Torsional levels of (E)-1-chloro-1,3-butadiene

Let φ be the C–C–C–C dihedral angle of (E)-1-chloro-1,3-butadiene (SMILES C=C/C=C/Cl). In cm⁻¹, on 2π-periodic functions,

H = −(d/dφ)F(d/dφ) + V, F = 2.86 + 0.52 cos φ + 0.21 cos 2φ,
V = 1381 + 216 cos φ − 759 cos 2φ + 451 cos 3φ + 83 cos 4φ + 38 cos 5φ.

V was fitted to MP2/def2-TZVP energies along a relaxed scan (rms error 10 cm⁻¹), and F to the inverse reduced moment of inertia; the rounded numbers define H. Let E₀ < E₁ < … be the levels whose states are even in φ. Bound the ground level E₀ and the spacings above it, and find what they prove about the shape of (E)-1-chloro-1,3-butadiene. All claims are about this model, not about experiment.

Bounds, including derived ones, the tabulated min U and any figure marked "at least", are rounded outwards (lower ones down, upper ones up). Percentages come from the printed numbers.

Between 0° and 180°, V peaks at 0° (1410.0) and 101° (2317.7). The well at 38° has V = 1073.40 and V″ = 4353.5, so its harmonic quantum is √(2·3.3174·4353.5) = 169.95 and its harmonic ground level 1158.38. The well at 180° has V = 0.00 and V″ = 6933.0, so its harmonic quantum is √(2·2.5500·6933.0) = 188.04 and its harmonic ground level 94.02.

For any S(φ), Barta's inequality with exp S gives E₀ ≥ min U, where U = V − (FS′)′ − FS′². A cosine series S makes U a polynomial in cos φ, whose minimum is checked by Sturm's theorem.

S = −23.8 cos φ gives U ≈ 600.7 + 76.8 cos φ − 20.8 cos 2φ + 517.1 cos 3φ + 112.7 cos 4φ + 38.0 cos 5φ, with the minima 69.1 at 54° and 60.7 at 180°.

S = −27.801 cos φ + 2.1393 cos 2φ gives a U with the minima 92.7640 at 66° and 92.7072 at 173°.

S = −27.8417 cos φ + 2.18937 cos 2φ + 0.026432 cos 3φ gives a U with the minima 92.72208 at 67°, 92.72130 at 168° and 92.72129 at 180°.

cosines in S | best min U found | distance to the upper bound 92.722650, relative to the zero-point energy 92.7 | time
1 | 60.6 | 35% | 80 ms
2 | 92.707 | 0.017% | 100 ms
3 | 92.7212 | 0.0016% | 200 ms
4 | 92.722639 | 1.2×10⁻⁵% | 300 ms

Excited levels need another argument. Keep cos mφ for m ≤ M. Within the omitted waves H ≥ 2.48m², and only the first 5 of them couple back, so a finite matrix bounds every level from below. That floor passes E₄ only from m ≈ √(1154/2.48) = 21.6. The upper ends are Ritz values, and the results after this table use M = 42. Rows that would repeat the one above are left out.

M | E₀ | E₄ | time
6 | [−189, 164] | [276, 1592] | 7 ms
12 | [60, 96] | [619, 1306] | 10 ms
18 | [92.675, 92.749] | [920, 1224] | 20 ms
24 | [92.722611, 92.722691] | [1154.336770, 1154.336772] | 20 ms
30 | [92.722649, 92.722650] | [1154.336771, 1154.336772] | 30 ms

In this table Barta's bound with 4 cosines is passed at M = 30. The lowest harmonic level, 94.02, is too high by at least 1.2.

With E₁ in [453.9962, 453.9963], the spacing E₁ − E₀ is 361.27 to 361.28. The same truncation works in the other sector, where the bounds are subtracted before rounding. Among sin mφ, the lowest level is 183.13 to 183.14 above E₀. E₀ is about 1317.3 below the lowest peak, at 0°.

Which levels belong to the well at 38°? A Ritz vector's residual, over the certified distance to the neighbouring levels, bounds the error in any probability (Davis–Kahan), here by 4×10⁻⁵. The weights from 0° to 101°, with its symmetric images, are:

level | energy | weight
E₀ | [92.722649, 92.722650] | ≤ 0.001
E₁ | [453.9962, 453.9963] | ≤ 0.001
E₂ | [795.0013, 795.0014] | ≤ 0.001
E₃ | [1114.9606, 1114.9607] | ≤ 0.001
E₄ | [1154.336771, 1154.336772] | ≥ 0.999

So E₄ is the first of these levels to lie mostly in that range, and it is below the well's rim, 2317.7. That conformer of (E)-1-chloro-1,3-butadiene is 1061.6 to 1061.7 cm⁻¹ above the ground level. Against the well at 180°, the minima alone would say 1073.40, and the harmonic levels 1064.36.

Gaps and ratios use the printed bounds unless stated. Intermediate decimals and uncertified values are each rounded from full precision.